A few dressed operators in place of all of T1 and T2: 6 electrons in 5 orbitals of the cyanomethyl anion with its N–C2 bond stretched to 1.40 Å

The cyanomethyl anion (C₂H₂N⁻, SMILES N#C[CH2-], with its heavy atoms numbered from the left), with its N–C2 bond stretched from 1.18 to 1.40 Å. Bond lengths in Å: C2–C3 1.35. We keep 6 electrons in 5 localized RHF/6-31G orbitals, and freeze the other 16. Filled in the mean field: 1 = σ(C2–C3), 2 = π(C2–C3), 3 = π(N–C2). Empty: 4 = π*(N–C2–C3), 5 = σ*(C2–C3).

H = Σ h_pq E_pq + ½ Σ (pq|rs)(E_pq E_rs − δ_qr E_ps), where E_pq = a_p†a_q + b_p†b_q, and a and b annihilate up and down electrons. Our bounds are for this finite model, defined by these rounded integrals, with h_pq = h_qp, (pq|rs) = (qp|rs) = (rs|pq) and all others zero. Repulsion integrals under 8 were replaced by their mean field. All energies are in millihartree.
h11 = −2906, h22 = −2002, h33 = −1730, h44 = −1800, h55 = −1634, h12 = −11, h13 = −9, h14 = 8, h15 = −42, h23 = −127, h24 = 78, h25 = 52, h34 = 172, h45 = −10
(11|11) = 733, (11|22) = 490, (11|33) = 286, (11|44) = 486, (11|55) = 675, (22|22) = 471, (22|33) = 241, (22|44) = 400, (22|55) = 494, (33|33) = 549, (33|44) = 386, (33|55) = 283, (44|44) = 484, (44|55) = 485, (55|55) = 678
(12|12) = 59, (14|14) = 32, (15|15) = 142, (23|23) = 13, (24|24) = 98, (25|25) = 30, (34|34) = 91, (45|45) = 37
(11|14) = −8, (11|15) = 21, (11|23) = 28, (11|24) = −14, (11|25) = −19, (11|34) = −90, (11|45) = −14, (22|12) = 11, (22|14) = 9, (22|15) = −40, (22|24) = 57, (22|25) = −8, (22|34) = −67, (33|15) = 45, (33|24) = −72, (33|25) = −9, (33|34) = 102, (44|14) = −8, (44|15) = 53, (44|23) = 26, (44|24) = −50, (44|25) = −14, (44|34) = −39, (44|45) = −9, (55|12) = −11, (55|23) = 20, (55|24) = 10, (55|25) = −11, (55|34) = −88
(12|13) = 10, (12|14) = −15, (12|15) = −13, (12|24) = 18, (12|25) = −10, (12|35) = 12, (12|45) = −40, (13|14) = −12, (13|45) = −10, (14|15) = −10, (14|24) = 8, (14|25) = −20, (14|35) = −8, (14|45) = 20, (15|23) = 26, (15|24) = −87, (15|25) = −13, (15|34) = −14, (23|24) = −29, (23|34) = −20, (24|25) = 9, (35|45) = −12

Can we bound the energy E of the lowest singlet to within 0.07 with a few well-chosen sums of cubic operators? The variational 2-RDM (two-electron reduced density matrix) lower bound, or bootstrap, is a semidefinite program. Its unknowns are the one- and two-body moments (expectation values), and it minimizes ⟨H⟩ under conditions that the true state meets. The moments that it finds, the minimizer, need not be those of any state. They can be taken real, and averaged over spin rotations. We start with the sum rules ⟨N⟩ = 6, ⟨E_pq N⟩ = 6⟨E_pq⟩ and ⟨S²⟩ = 0, and with ⟨O†O⟩ ≥ 0 for every O that removes two electrons (the P condition), adds two (Q) or moves one (G). The three-index conditions T1 and T2 are large, so we impose them only on a few chosen operators, such as eigenvectors of their matrices at the current minimizer. Each can give a separate inequality, or a row of a small matrix, which covers their combinations too. At each step we try further conditions, shortlist them by their results, and from that list keep the cheapest that meets the target, or else the cheapest that gains at least two thirds as much as the best.

For orbital 1, say, α1 = a1†a1, β1 = b1†b1, α1′ = 1 − α1, n1 = E11, m1 = 2 − n1, S1 is its spin, and z1 and d1 project on zero and double occupation. A configuration lists the number of electrons in each orbital. The upper bound comes from a trial state, here the lowest singlet eigenvector, at −7639.513. Its main configurations, with their weights rounded down, are 22200 96.7%, 20220 1.1%, 22020 0.82%, 11211 0.63%, 02202 0.25%, 21210 0.13%. Numbers are computed in floating point unless they are called proved. Proved bounds are rounded outwards. Unproved energies and gains can be off by 1 in their last digit, as we round them so that they add up. Working uses the printed numbers, an expectation value given without working uses the unrounded moments, and a 0 may be a small number rounded.

Step 1. P, Q and G give −7640.669, which leaves a gap of 1.156. We show a few of the moments, rounded, in units of 10⁻⁴. We mostly pick ones that differ a lot from the trial state's, or that a test below depends on.
moment | meaning | trial state | minimizer
m1m2 | holes in σ(C2–C3) times holes in π(C2–C3) | 72 | 105
m1n4 | holes in σ(C2–C3) times electrons in π*(N–C2–C3) | 85 | 115
m1n5 | holes in σ(C2–C3) times electrons in σ*(C2–C3) | 178 | 206
m2n5 | holes in π(C2–C3) times electrons in σ*(C2–C3) | 88 | 125
n4n5 | electrons in π*(N–C2–C3) times electrons in σ*(C2–C3) | 76 | 129
E51² | a pair from σ(C2–C3) to σ*(C2–C3) | −1032 | −1068
E51E42 | electrons from σ(C2–C3) to σ*(C2–C3) and from π(C2–C3) to π*(N–C2–C3) | 1460 | 1518
Against the trial state, the minimizer changes the terms of H that move no electrons by +1.61. Among the others, it saves most on moving two electrons from σ(C2–C3) and π(C2–C3) to π*(N–C2–C3) and σ*(C2–C3) (−0.99), then a pair from σ(C2–C3) to σ*(C2–C3) (−0.51), then a pair from σ(C2–C3) to π*(N–C2–C3) (−0.45).
With K = n4 + n5 electrons excited, ⟨K(K − 1)⟩/⟨K⟩ would be 1 for double excitations alone. It is 0.99 in the trial state and 1.16 in the minimizer, whose excitations come in larger bunches.

Erdahl's T1 condition is ⟨O†O + OO†⟩ ≥ 0 for any sum O of products of three annihilators. The three-body terms cancel. T2 is like T1, but for products of a creator followed by two annihilators.
We count one eigenvector for each spin multiplet, and mark the quartets with a star. T1's lowest eigenvalues are −18, −14, −11, −9.6, −6.4, −4.5, −4.2, −0.7, −0.3. T2's lowest eigenvalues are −28, −26, −24, −20, −19, −19*, −18, −17, −15. The lowest eigenvector of T2 begins 0.38 a1†a4b2 + 0.32 a5†b4a4 − 0.29 a4†b5a2 − 0.29 a1†b4a2 − 0.27 a2†a4b2. These terms carry 49% of its weight, and on their own give ⟨O†O + OO†⟩ = 25, so the small terms are what makes it negative.

To find the numbered tests, we scan thousands of simple three-index inequalities at the minimizer, and pick a few that it breaks, favouring short ones with a large estimated gain.

(1) This tests the amplitude for moving two electrons from π(C2–C3) and π*(N–C2–C3) to σ(C2–C3) and σ*(C2–C3) with the T2 operators u = b4†a1a5 and v = b1†a1a2, writing (u,v) for ⟨u†v + vu†⟩.
(u,u) = ⟨α1β4′α5 + α1′β4α5′⟩ = ⟨α5 + α1′β4 − α1′α5 − β4α5⟩ = 71 + 33 − 65 − 42 = −3, which is already impossible
(v,v) = ⟨α1β1′α2 + α1′β1α2′⟩ = ⟨β1′ − α1′β1′ + α1′α2′ − β1′α2′⟩ = 67 − 36 + 19 − 33 = 17
(u,v) = ⟨−a5†b1†b4a2⟩ = −14
For O = 2u + v, (O,O) = 4(−3) + 17 + 4(−14) = −51, which is impossible. The trial state gives 4.8.

T2′ extends T2 by letting each of its two squares add its own single annihilators, on any of the same orbitals, to O. Three sets in braces give the orbitals for each of O's three factors. Eigenvectors halfway to the trial state are taken at the mean of its moments and the minimizer's. Hastings's perturbative operators are [T, a_p] for empty p and [T†, a_p] for filled p, where T = ½ Σ (pi|qj) E_pi E_qj/(ε_i + ε_j − ε_p − ε_q), over filled i, j and empty p, q, has the double excitations of first-order perturbation theory, and ε is the diagonal of the Fock matrix.
A condition's cost is its number of Lagrange multipliers: one for an equation or inequality, and r(r + 1)/2 for each spin block with r rows, which makes 1000 for P, Q and G. Its gain is the rise in the bound when we add it and solve again.
To search for good orbitals for a type of condition, we estimate the gains of many choices, solve with up to three of the most promising, and list the best. Other candidates may just take the orbitals of a numbered test. In all we solve with 13 conditions, and list 12.
condition | cost | gain
lowest T1 eigenvector | 1 | 0.230
lowest T2 eigenvector | 1 | 0.292
(1) with any coefficients | 3 | 0.121
7 lowest T1 eigenvectors as separate inequalities | 7 | 0.426
7 lowest T2 eigenvectors as separate inequalities | 7 | 0.505
7 lowest T2 eigenvectors as one matrix | 22 | 0.541
7 lowest T2 eigenvectors halfway to the trial state as one matrix | 22 | 0.634
7 lowest T1 eigenvectors as one matrix | 28 | 0.460
9 lowest T1 eigenvectors as one matrix | 45 | 0.498
T2′ on the commutators [H, a_p] | 120 | 0.000
T2′ on the perturbative operators | 120 | 0.050
T2 on {1,4}†{1,2}{1,5} | 126 | 0.186
We keep the 7 lowest T2 eigenvectors as separate inequalities, and the gap falls to 0.651.

Step 2. The unit is now 10⁻⁵.
moment | meaning | trial state | minimizer
d5 | σ*(C2–C3) doubly occupied | 307 | 353
n5 | electrons in σ*(C2–C3) | 1314 | 1381
m1n5 | holes in σ(C2–C3) times electrons in σ*(C2–C3) | 1779 | 1872
S1·S4 | spin correlation of σ(C2–C3) and π*(N–C2–C3) | 146 | 165
E51² | a pair from σ(C2–C3) to σ*(C2–C3) | −10320 | −10665

T1's lowest eigenvalues are −72, −39, −32, −26, −19, −15, −14, −8.1. T2's lowest eigenvalues are −123, −92, −86, −77, −74*, −71, −65, −57, −53*. The lowest eigenvector of T2 begins 0.41 a4†b4a1 − 0.38 a4†a5b4 − 0.31 a2†b4a1 − 0.23 a4†a4b1 + 0.21 a4†b5a4. These terms carry 51% of its weight, and on their own give ⟨O†O + OO†⟩ = 366.

(2) This tests the amplitude for moving an electron from σ(C2–C3) to π(C2–C3) with the T1 operators u = a1b4a5, v = b1a4a5 and w = b2a4a5.
(u,u) = ⟨α1β4α5 + α1′β4′α5′⟩ = ⟨α1′ − α1′β4 − α1′α5 + β4α5⟩ = 642 − 272 − 606 + 294 = 58
(v,v) = ⟨β1α4α5 + β1′α4′α5′⟩ = ⟨β1′ − β1′α4 − β1′α5 + α4α5⟩ = 642 − 272 − 330 + 128 = 168
(w,w) = ⟨β2α4α5 + β2′α4′α5′⟩ = ⟨β2′ − β2′α4 − β2′α5 + α4α5⟩ = 1623 − 1225 − 299 + 128 = 227
(u,v) = ⟨−a1†b4†b1a4⟩ = 110
(u,w) = ⟨−a4†b2†b4a1⟩ = −54
(v,w) = ⟨−b2†b1 + b2†b1α4 + b2†b1α5⟩ = −34 + 4 + 46 = 16
For O = 4u − 2v + w, (O,O) = 16(58) + 4(168) + 227 − 16(110) + 8(−54) − 4(16) = −429, which is impossible. The trial state gives 209. Mixing in 429/638 ≈ 67% of the trial state would repair it, so alone it can close at most that much of the gap.

We solve with 11 conditions, and list 10.
condition | cost | gain
(2) alone | 1 | 0.016
7 lowest T1 eigenvectors as separate inequalities | 7 | 0.111
7 lowest T2 eigenvectors as separate inequalities | 7 | 0.190
7 lowest T2 eigenvectors as one matrix | 22 | 0.223
7 lowest T2 eigenvectors halfway to the trial state as one matrix | 22 | 0.244
7 lowest T1 eigenvectors as one matrix | 28 | 0.147
7 lowest T1 eigenvectors halfway to the trial state as one matrix | 28 | 0.182
8 lowest T1 eigenvectors as one matrix | 36 | 0.167
7 lowest T2 eigenvectors in one matrix with those kept | 81 | 0.272
T1 on {1,5}{1,2,4}{2,4,5} | 181 | 0.122
We keep the 7 lowest T2 eigenvectors as separate inequalities, and the gap falls to 0.461.

Step 3.
moment | meaning | trial state | minimizer
z2 | π(C2–C3) empty | 1176 | 1219
m1n5 | holes in σ(C2–C3) times electrons in σ*(C2–C3) | 1779 | 1869
m2n4 | holes in π(C2–C3) times electrons in π*(N–C2–C3) | 5413 | 5577
n4n5 | electrons in π*(N–C2–C3) times electrons in σ*(C2–C3) | 764 | 819
E51² | a pair from σ(C2–C3) to σ*(C2–C3) | −10320 | −10721

T1's lowest eigenvalues are −39, −26, −20, −19, −14, −12, −6.0. T2's lowest eigenvalues are −61, −57, −53, −47, −43*, −43, −41, −40, −37. The lowest eigenvector of T2 begins 0.26 a4†a5b4 − 0.23 a4†b5a2 − 0.21 a2†a5b2 + 0.20 b1†b4b2 + 0.20 a4†b4a1. These terms carry 24% of its weight, and on their own give ⟨O†O + OO†⟩ = 146.

(3) This tests the amplitude for moving two electrons from π(C2–C3) and π*(N–C2–C3) to σ(C2–C3) and σ*(C2–C3) with the T2 operators u = b4†a1a5, v = b1†a1a2 and w = b2†a1a5.
(u,u) = ⟨α1β4′α5 + α1′β4α5′⟩ = ⟨α5 + α1′β4 − α1′α5 − β4α5⟩ = 671 + 255 − 602 − 292 = 32
(v,v) = ⟨α1β1′α2 + α1′β1α2′⟩ = ⟨β1′ − α1′β1′ + α1′α2′ − β1′α2′⟩ = 641 − 309 + 104 − 262 = 174
(w,w) = ⟨α1β2′α5 + α1′β2α5′⟩ = ⟨α1′ − α1′β2′ − α1′α5 + β2′α5⟩ = 641 − 262 − 602 + 269 = 46
(u,v) = ⟨−a5†b1†b4a2⟩ = −84
(u,w) = ⟨b4†b2α1′ − b4†b2α5⟩ = 2 − (−10) = 12
(v,w) = ⟨−a5†b1†b2a2⟩ = 16
For O = 4u + 2v − w, (O,O) = 16(32) + 4(174) + 46 + 16(−84) − 8(12) − 4(16) = −250, which is impossible. The trial state gives 155. So alone it can close at most 250/405 ≈ 62% of the gap.

condition | cost | gain
lowest T1 eigenvector | 1 | 0.024
(3) alone | 1 | 0.003
7 lowest T1 eigenvectors as separate inequalities | 7 | 0.043
7 lowest T2 eigenvectors as separate inequalities | 7 | 0.074
14 lowest T2 eigenvectors as separate inequalities | 14 | 0.084
7 lowest T2 eigenvectors as one matrix | 22 | 0.098
7 lowest T1 eigenvectors as one matrix | 28 | 0.074
7 lowest T1 eigenvectors halfway to the trial state as one matrix | 28 | 0.091
T2 on {1,2,3}†{1}{4,5} | 99 | 0.005
7 lowest T2 eigenvectors in one matrix with those kept | 177 | 0.175
We keep the 7 lowest T2 eigenvectors in one matrix with those kept, and the gap falls to 0.286.

Step 4.
moment | meaning | trial state | minimizer
m2 | holes in π(C2–C3) | 3180 | 3343
n4 | electrons in π*(N–C2–C3) | 4926 | 5096
z3 | π(N–C2) empty | 830 | 832
E42² | a pair from π(C2–C3) to π*(N–C2–C3) | −20763 | −21238
E31E54 | electrons from σ(C2–C3) to π(N–C2) and from π*(N–C2–C3) to σ*(C2–C3) | 125 | 156
Against the trial state, the minimizer changes the terms of H that move no electrons by +1.169. Among the others, it saves most on moving a pair from π(C2–C3) to π*(N–C2–C3) (−0.465), then two electrons from σ(C2–C3) and π(C2–C3) to π*(N–C2–C3) and σ*(C2–C3) (−0.429), then an electron from π(C2–C3) to π*(N–C2–C3) (−0.251).

T1's lowest eigenvalues are −13, −11, −9.2, −6.4, −4.0, −2.4. T2's lowest eigenvalues are −30, −27, −24, −22, −20, −19, −18, −17*, −17. The lowest eigenvector of T2 begins 0.34 a3†a4b2 − 0.30 a3†b4a2 + 0.30 a1†a5b3 + 0.29 b1†b5b3 − 0.23 a3†b3a1. These terms carry 43% of its weight, and on their own give ⟨O†O + OO†⟩ = 643.

(4) This tests the amplitude for moving an electron from π(C2–C3) to π*(N–C2–C3) with the T2 operators u = b3†a3a4, v = b3†a2a3 and w = b1†a3a5.
(u,u) = ⟨α3β3′α4 + α3′β3α4′⟩ = ⟨α3′ − α3′β3′ − α3′α4 + β3′α4⟩ = 26
(v,v) = ⟨α2α3β3′ + α2′α3′β3⟩ = ⟨β3′ + α2′α3′ − α2′β3′ − α3′β3′⟩ = 35
(w,w) = ⟨β1′α3α5 + β1α3′α5′⟩ = ⟨α3′ − β1′α3′ + β1′α5 − α3′α5⟩ = 1182
(u,v) = ⟨a4†a2α3′ − a4†a2β3′⟩ = 28
(u,w) = ⟨−a5†b3†b1a4⟩ = −59
(v,w) = ⟨a5†b3†b1a2⟩ = 39
For O = 13u − 11v + w, (O,O) = 169(26) + 121(35) + 1182 − 286(28) + 26(−59) − 22(39) = −589, which is impossible. The trial state gives 720.

condition | cost | gain
lowest T1 eigenvector | 1 | 0.006
6 lowest T1 eigenvectors as separate inequalities | 6 | 0.023
(4) with any coefficients | 6 | 0.001
7 lowest T2 eigenvectors as separate inequalities | 7 | 0.031
14 lowest T2 eigenvectors as separate inequalities | 14 | 0.031
6 lowest T1 eigenvectors as one matrix | 21 | 0.027
7 lowest T2 eigenvectors as one matrix | 28 | 0.038
T1 on {1,5}{4,5}{1,2,5} | 101 | 0.002
7 lowest T2 eigenvectors in one matrix with those kept | 331 | 0.064
We keep the 7 lowest T2 eigenvectors in one matrix with those kept, and the gap falls to 0.222.

Step 5.
moment | meaning | trial state | minimizer
m2 | holes in π(C2–C3) | 3180 | 2968
n4 | electrons in π*(N–C2–C3) | 4926 | 4754
m2n4 | holes in π(C2–C3) times electrons in π*(N–C2–C3) | 5413 | 5042
E43² | a pair from π(N–C2) to π*(N–C2–C3) | −17942 | −18137
E51E42 | electrons from σ(C2–C3) to σ*(C2–C3) and from π(C2–C3) to π*(N–C2–C3) | 14601 | 14944

T1's lowest eigenvalues are −9.1, −7.1, −3.4, −2.9, −2.0, −1.1, −0.7. T2's lowest eigenvalues are −19, −15, −14, −13, −12, −12, −11, −9.9, −9.3*. The lowest eigenvector of T2 begins 0.36 a3†a4b2 − 0.33 a3†b3a2 − 0.31 a3†b4a2 + 0.28 b1†b5b3 + 0.28 a1†a5b3. These terms carry 49% of its weight, and on their own give ⟨O†O + OO†⟩ = 700.

condition | cost | gain
lowest T1 eigenvector | 1 | 0.005
7 lowest T1 eigenvectors as separate inequalities | 7 | 0.011
7 lowest T2 eigenvectors as separate inequalities | 7 | 0.014
7 lowest T1 eigenvectors as one matrix | 28 | 0.021
7 lowest T2 eigenvectors as one matrix | 28 | 0.021
7 lowest T2 eigenvectors halfway to the trial state as one matrix | 28 | 0.038
T2 on {4,5}†{5}{1,2} | 46 | 0.000
7 lowest T2 eigenvectors in one matrix with those kept | 534 | 0.048
We keep the 7 lowest T2 eigenvectors halfway to the trial state as one matrix, and the gap falls to 0.184.

Step 6.
moment | meaning | trial state | minimizer
m2 | holes in π(C2–C3) | 3180 | 3236
n4 | electrons in π*(N–C2–C3) | 4926 | 5010
S2·S4 | spin correlation of π(C2–C3) and π*(N–C2–C3) | −491 | −516
E51² | a pair from σ(C2–C3) to σ*(C2–C3) | −10320 | −10405
E51E42 | electrons from σ(C2–C3) to σ*(C2–C3) and from π(C2–C3) to π*(N–C2–C3) | 14601 | 14770

T1's lowest eigenvalues are −5.6, −5.1, −3.4, −3.0, −1.6. T2's lowest eigenvalues are −12, −9.7, −8.7, −8.2, −7.8, −7.0, −6.7*, −6.3, −6.0*. The lowest eigenvector of T2 begins 0.38 a3†a5b3 + 0.23 a3†b3a3 − 0.21 b1†b3b2 + 0.20 a3†a5b2 − 0.19 a3†b5a3. These terms carry 32% of its weight, and on their own give ⟨O†O + OO†⟩ = 8911.

condition | cost | gain
5 lowest T1 eigenvectors as separate inequalities | 5 | 0.012
7 lowest T2 eigenvectors as separate inequalities | 7 | 0.023
4 lowest T1 eigenvectors halfway to the trial state as one matrix | 10 | 0.016
5 lowest T1 eigenvectors as one matrix | 15 | 0.015
7 lowest T2 eigenvectors as one matrix | 22 | 0.029
7 lowest T2 eigenvectors halfway to the trial state as one matrix | 22 | 0.040
T2 on {1,2,4,5}†{5}{1,2} | 172 | 0.001
7 lowest T2 eigenvectors in one matrix with those kept | 751 | 0.085
We keep the 7 lowest T2 eigenvectors in one matrix with those kept, and the gap falls to 0.099.

We stop here, at our limit of six steps.

These six additions cost 1301, and fall short of the target. Leaving out each addition in turn would lose 0.000, 0.000, 0.000, 0.000, 0.000 and 0.085. For comparison, P, Q and G would leave 0.261 with all of T1 at a cost of 875, or 0.019 with all of T2′ at a cost of 10455.

For the conditions that we kept, the Lagrange multipliers write H as a constant plus terms with nonnegative expectation values (a sum-of-squares certificate, too long to print). Rounding them and the trial state, checking in exact arithmetic and rounding the result outwards proves −7639.612 ≤ E ≤ −7639.513.
Evaluating the certificate in the trial state shows where the remaining gap is, rounded so as to add up: 0.005 in P, 0.008 in Q, 0.044 in G and 0.042 in step 6's addition. The other conditions have under 0.001 each.